Sobolev's inequality for an ellipsoidal well

(a) A particle in three dimensions has H = −∇² − λv (ħ²/2m = 1), with v = s e^(−s) and s² = 3x² + 2xy + 3y² + yz + z². Enclose the coupling λ* above which it binds.
(b) As in (a), with s² = 3x² + 2xy + 3y² + yz + 2z².
(c) As in (a), with s² = 3x² + 2xy + 3y² + yz + 4z².

Bounds are rounded outwards (lower ones down, upper ones up). Their gap and ratio come from the rounded numbers as printed.

(a) Sobolev's inequality ∫|∇ψ|² ≥ 3(π/2)^(4/3)‖ψ‖₆² and Hölder's exclude binding while λ(∫v^(3/2))^(2/3) ≤ 3(π/2)^(4/3). The form s² has the matrix [[3, 1, 0], [1, 3, 1/2], [0, 1/2, 1]], with determinant 29/4 and trace 7. As ∫s²v^(3/2) ds = 35√6·√π/81, ∫v^(3/2) = 4π·(35√6·√π/81)/√(29/4) = 280√174·π^(3/2)/2349, and λ* ≥ 3(63423π/2508800)^(1/3) > 1.28.

For a trial function f(s), cut off far out, |∇s|² averages to a third of the trace. Here f = (1 − e^(−s/2))/s has ∫s²f′² ds = 1/4 and ∫s²vf² ds = 13/36, so λ* ≤ (7/3)·(1/4)/(13/36) = 21/13 < 1.62.

So 1.28 ≤ λ* ≤ 1.62, a gap of 21% of the upper bound. The bounds' ratio is 1.27, of which a factor 1.21 is the arithmetic over the geometric mean of the matrix's eigenvalues.

(b) The form s² has the matrix [[3, 1, 0], [1, 3, 1/2], [0, 1/2, 2]], with determinant 61/4 and trace 8. As ∫s²v^(3/2) ds = 35√6·√π/81, ∫v^(3/2) = 4π·(35√6·√π/81)/√(61/4) = 280√366·π^(3/2)/4941, and λ* ≥ 3(133407π/2508800)^(1/3) > 1.652.

Here f = (1 − e^(−s/2))/s has ∫s²f′² ds = 1/4 and ∫s²vf² ds = 13/36, so λ* ≤ (8/3)·(1/4)/(13/36) = 24/13 < 1.847.

So 1.652 ≤ λ* ≤ 1.847, a gap of 11% of the upper bound. The bounds' ratio is 1.12, of which a factor 1.08 is the arithmetic over the geometric mean of the matrix's eigenvalues.

(c) The form s² has the matrix [[3, 1, 0], [1, 3, 1/2], [0, 1/2, 4]], with determinant 125/4 and trace 10. As ∫s²v^(3/2) ds = 35√6·√π/81, ∫v^(3/2) = 4π·(35√6·√π/81)/√(125/4) = 56√30·π^(3/2)/405, and λ* ≥ 3(10935π/100352)^(1/3) > 2.098.

Here f = (1 − e^(−s/2))/s has ∫s²f′² ds = 1/4 and ∫s²vf² ds = 13/36, so λ* ≤ (10/3)·(1/4)/(13/36) = 30/13 < 2.308.

So 2.098 ≤ λ* ≤ 2.308, a gap of 9.1% of the upper bound. The bounds' ratio is 1.10, of which a factor 1.06 is the arithmetic over the geometric mean of the matrix's eigenvalues.